Ising model on the Cairo pentagonal lattice, with J₁, J₂, J₄, J₆ and h

The infinite Cairo pentagonal lattice has sites (0,0), (4,4) of type A and (1,−3), (−3,−1), (3,1), (−1,3) of type B, repeated with periods (8,0) and (0,8), with metric R² = x² + y². Each site has a spin σ = ±1, and H = Σ J σᵢσⱼ − Σ h σᵢ, counting each pair once, with couplings labelled by symmetry class.

class | R² | example | pairs per site
1 | 8 | (5,−1) to (3,1), B–B | 1/3
2 | 10 | (0,0) to (3,1), A–B | 4/3
4 | 26 | (0,0) to (1,5), A–B | 4/3
6 | 40 | (−3,−1) to (3,1), B–B | 2/3

Bound the ground-state energy per site, E₀, for (J₁, J₂, J₄, J₆, h) = (5, −2, 1, 1, 4), (3, −3, 2, 2, 2) and (6, 4, −5, 5, 16).

With spatial averages M = ⟨σ⟩ and C = ⟨σᵢσⱼ⟩, the energy per site is E = (1/3)J₁C₁ + (4/3)J₂C₂ + (4/3)J₄C₄ + (2/3)J₆C₆ − (1/3)hM_A − (2/3)hM_B. An inequality that holds in every state of a small cluster can be averaged over all the cluster's symmetry images. That makes it a linear constraint on these moments in any configuration, periodic or not. Below, a, b, c, … are the values on a cluster's sites, in order, and brackets give the classes of their pairs. Each step adds a constraint that the last optimum violates, and minimizes E again. The steps were picked from a wider search, with the final certificate known.

For (5, −2, 1, 1, 4), E = −(4/3)M_A − (8/3)M_B + (5/3)C₁ − (8/3)C₂ + (4/3)C₄ + (2/3)C₆. Term by term, E ≥ −31/3 at the moments (M_A, M_B, C₁, C₂, C₄, C₆) = (1, 1, −1, 1, −1, −1).
On the pair a (0,0), b (1,5) [types AB; in class 4], L₁ = ⟨(1−a)(1−b)⟩ = 1 − M_A − M_B + C₄ ≥ 0. It was −2 at the last optimum; now linear programming gives E ≥ −23/3 at (1, 1, −1, 1, 1, −1).
On (5,−1), (3,1) [types BB; in class 1], L₂ = ⟨(1−a)(1−b)⟩ = 1 − 2M_B + C₁ ≥ 0. It was −2; now E ≥ −19/3 at (1, 0, −1, 1, 0, −1).
On (0,0), (3,1) [types AB; in class 2], L₃ = ⟨(1−a)(1+b)⟩ = 1 − M_A + M_B − C₂ ≥ 0. It was −1, but (0, 0, −1, 1, −1, −1) still reaches −19/3.
On the straight row a (−3,−1), b (0,0), c (3,1) [types BAB; ab, bc in class 2; ac in 6], ⟨(a−b+c)²⟩ = 3 − 4C₂ + 2C₆ ≥ 1, as the sum is odd, so L₄ = 1 − 2C₂ + C₆ ≥ 0. It was −2; now E ≥ −5 at (0, 0, −1, 1, −1, 1).
On a (4,4), b (3,1), c (0,0), d (−1,3) [types ABAB; ab, bc, cd in 2; da in 4], one of a = b, b = c, c = d, d ≠ a must fail. Their failure rates obey 3(1 − C₂)/2 + (1 + C₄)/2 ≥ 1, or L₅ = 2 − 3C₂ + C₄ ≥ 0. It was −2; now E ≥ −13/3 at (1/2, 0, −1, 1/2, −1/2, 0).
On a (1,−3), b (−3,−1), c (0,0), d (3,1), e (−1,3), f (1,5) [types BBABBB], add these lines, whose means follow the arrows:
  −2c → −2M_A
  a + b + d − f → 2M_B
  2ef → 2C₁
  −ce − 2(ac + bc + cd) → −7C₂
  cf → C₄
  ae + bd → 2C₆
  ab + ad + be − de − 2df → 0, in a further class 3, with R² = 20
Over 2⁶ states the least sum is −6, so L₆ = 6 − 2M_A + 2M_B + 2C₁ − 7C₂ + C₄ + 2C₆ ≥ 0. It was −1; now E ≥ −37/9 at (0, 0, −1, 1/3, −1, −1/3).
On (0,0), (3,1), (1,5) [types ABB; ab in 2; bc in 3; ac in 4], (a−b+c)² ≥ 1 gives 1 − C₂ + C₄ − C₃ ≥ 0. On the centred square a (1,−3), b (−3,−1), c (0,0), d (3,1), e (−1,3) [types BBABB; ac, bc, cd, ce in 2; ab, ad, be, de in 3; ae, bd in 6], ⟨(a+b−2c+d+e+1)²⟩ = 9 − 4M_A + 8M_B − 16C₂ + 4C₆ + 8C₃ ≥ 1, so 2 − M_A + 2M_B − 4C₂ + C₆ + 2C₃ ≥ 0. Adding these two with weights 2 and 1 cancels C₃ and leaves L₇ = 4 − M_A + 2M_B − 6C₂ + 2C₄ + C₆ ≥ 0. It was −1/3; now E ≥ −61/15 at (3/5, 1/5, −3/5, 3/5, −1/5, 1/5).
The certificate is E + 61/15 = (4/5)L₁ + (19/15)L₂ + (2/15)L₄ + (1/15)L₅ + (1/5)L₆ + (2/15)L₇, in which no term is negative. From above, a search of periodic cells suggests σ = −1 only where 4x + 3y ≡ 0, 5, 7, 11, 15, 20, 25, 29, 33, 35 mod 40 (30-site cell). Per cell 8 of 10, 8 of 40, 24 of 40 and 8 of 20 pairs are antiparallel, which matches the optimum, so E₀ = −61/15.
Relative to the ordering energy (a uniformly random configuration’s energy minus this one’s), 61/15, the gap went 154%, 89%, 56%, 56%, 23%, 6.6%, 1.1%, 0, and dropping one constraint reopens it to 23% (L₁), 56% (L₂), 6.6% (L₄), 3.3% (L₆) or 1.1% (L₇). Dropping just L₅ costs nothing. For general couplings the multipliers are (10h − 4J₁ − 4J₂ − 12J₄ − 4J₆)/15 on L₁, (7J₁ + 12J₂ + 36J₄ + 12J₆ − 10h)/15 on L₂, (6J₆ + 5h − 4J₁ − 4J₂ − 12J₄)/15 on L₄, (15h − 7J₁ − 22J₂ − 46J₄ − 22J₆)/15 on L₅, (5h − J₁ − 6J₂ − 18J₄ − 6J₆)/15 on L₆ and (6J₁ + 16J₂ + 48J₄ + 16J₆ − 15h)/15 on L₇. Varying h alone, the proof holds for 59/15 ≤ h ≤ 62/15.

For (3, −3, 2, 2, 2), E = −(2/3)M_A − (4/3)M_B + C₁ − 4C₂ + (8/3)C₄ + (4/3)C₆. With L₁ to L₇, E ≥ −16/3 at (0, 0, −1, 1/4, −1, −1/2).
On a (0,0), b (−1,3), c (4,4), d (5,−1) [types ABAB; ab in 2; bc, cd, da in 4], one of a = b, b ≠ c, c ≠ d, d ≠ a must fail. Their failure rates obey (1 − C₂)/2 + 3(1 + C₄)/2 ≥ 1, or L₈ = 2 − C₂ + 3C₄ ≥ 0. It was −5/4; now E ≥ −391/87 at (11/29, 3/29, −23/29, 13/29, −15/29, −3/29).
On (1,−3), (−1,3), (1,5) [types BBB; bc in 1; ab in 6; ac in a further class 9, with R² = 64], (a+b+c)² ≥ 1 gives 1 + C₁ + C₆ + C₉ ≥ 0. On a (1,−3), b (0,0), c (−5,1), d (3,1), e (1,5) [types BABBB; ab, bd in 2; ad, de in 3; bc, be in 4; ac, ce in a further class 7, with R² = 52; ae, cd in 9], ⟨(2b+c+e−a−d−1)²⟩ = 9 − 4M_A − 8C₂ + 8C₄ − 4C₉ ≥ 1, so 2 − M_A − 2C₂ + 2C₄ − C₉ ≥ 0. Adding these two cancels C₉ and leaves L₉ = 3 − M_A + C₁ − 2C₂ + 2C₄ + C₆ ≥ 0. It was −6/29; now E ≥ −40/9 at (1/3, 1/6, −2/3, 1/2, −1/2, 0).
The certificate is E + 40/9 = (2/9)L₁ + (5/9)L₂ + (8/9)L₄ + (11/36)L₅ + (5/12)L₈ + (4/9)L₉. Take σ = −1 only where 4x − y ≡ 0, 4, 5, 7, 11, 15, 17 mod 24 (18-site cell). Per cell 5 of 6, 6 of 24, 18 of 24 and 6 of 12 pairs are antiparallel, which matches the optimum, so E₀ = −40/9.
Relative to the ordering energy, 40/9, the gap went 20%, 1.1%, 0, and dropping one constraint reopens it to 5.0% (L₁), 20% (L₂), 20% (L₄), 13% (L₈) or 1.1% (L₉). Dropping just L₅ costs nothing. The simpler choice of σ = −1 only at (−3,−1), (0,0), (3,1), (−1,3), (7,3), (4,4), with periods (8,8), (8,−8) (12-site cell) has moments (0, 0, −1, 1/2, −1/2, 0), so the certificate's nonzero term is L₁ = 1/2, and it lies (2/9)·(1/2) = 1/9 above the lower bound.

For (6, 4, −5, 5, 16), E = −(16/3)M_A − (32/3)M_B + 2C₁ + (16/3)C₂ − (20/3)C₄ + (10/3)C₆. With L₁ to L₉, E ≥ −88/3 at (1, 1, 1, −1, 1, −1).
On the sites of L₃, L₁₀ = ⟨(1−a)(1−b)⟩ = 1 − M_A − M_B + C₂ ≥ 0. It was −2; now E ≥ −56/3 at (0, 1, 1, 0, 1, −1).
On (−3,−1), (3,1) [types BB; in class 6], L₁₁ = ⟨(1−a)(1−b)⟩ = 1 − 2M_B + C₆ ≥ 0. It was −2; now E ≥ −52/3 at (1, 0, −1, 0, 1, −1).
On the sites of L₁, L₁₂ = ⟨(1−a)(1+b)⟩ = 1 − M_A + M_B − C₄ ≥ 0. It was −1, but (0, 0, −1, −1, 1, −1) still reaches −52/3.
On the sites of L₄, (a+b+c)² ≥ 1 gives L₁₃ = 1 + 2C₂ + C₆ ≥ 0. It was −2; now E ≥ −140/9 at (1/3, 1/3, −1/3, −1/3, 1, −1/3).
On a (0,0), b (5,−1), c (4,4), d (−1,3) [types ABAB; da in 2; ab, bc, cd in 4], one of a = b, b = c, c = d, d ≠ a must fail. Their failure rates obey 3(1 − C₄)/2 + (1 + C₂)/2 ≥ 1, or L₁₄ = 2 + C₂ − 3C₄ ≥ 0. It was −4/3; now E ≥ −68/5 at (3/5, 1/5, −3/5, −1/5, 3/5, −3/5).
On a (1,−3), b (−3,−1), c (5,−1), d (0,0), e (3,1), f (−1,3), g (4,4) [types BBBABBA], add:
  −6d → −6M_A
  4c − 2(b + e) − 6(a + f) → −12M_B
  5(ad + df) + bd + de → 12C₂
  −4(cd + cg + fg) → −12C₄
  5af + be → 6C₆
  ab + ae + bf + ef − 4ac → 0, in class 3
Over 2⁷ states the least sum is −16, so L₁₅ = 8 − 3M_A − 6M_B + 6C₂ − 6C₄ + 3C₆ ≥ 0. It was −8/5; now E ≥ −116/9 at (7/9, 5/9, 1/9, 1/3, 7/9, 1/9).
The certificate is E + 116/9 = 2L₂ + 2L₁₀ + 2L₁₁ + 2L₁₂ + (2/3)L₁₄ + (4/9)L₁₅. Take σ = −1 only at (11,−7), (−1,−5), (5,−1), (0,0), (−5,1), (1,5), (13,7), (7,11), (12,12), (−7,13), with periods (24,0), (0,24) (54-site cell). Per cell 8 of 18, 24 of 72, 8 of 72 and 16 of 36 pairs are antiparallel, which matches the optimum, so E₀ = −116/9.
Relative to the ordering energy, 116/9, the gap went 128%, 45%, 34%, 34%, 21%, 5.5%, 0, and dropping one constraint reopens it to 24% (L₂), 5.2% (L₁₀), 4.1% (L₁₁), 5.2% (L₁₂), 2.3% (L₁₄) or 5.5% (L₁₅). As M_A = 7/9 − (2/3)L₁₀ − (1/3)L₁₁ − (2/3)L₁₂ + (1/9)L₁₅, any configuration within ε of E₀ has 7/9 − (1/3)ε ≤ M_A ≤ 7/9 + (1/4)ε.

The searches whose results were kept took 0.7 s.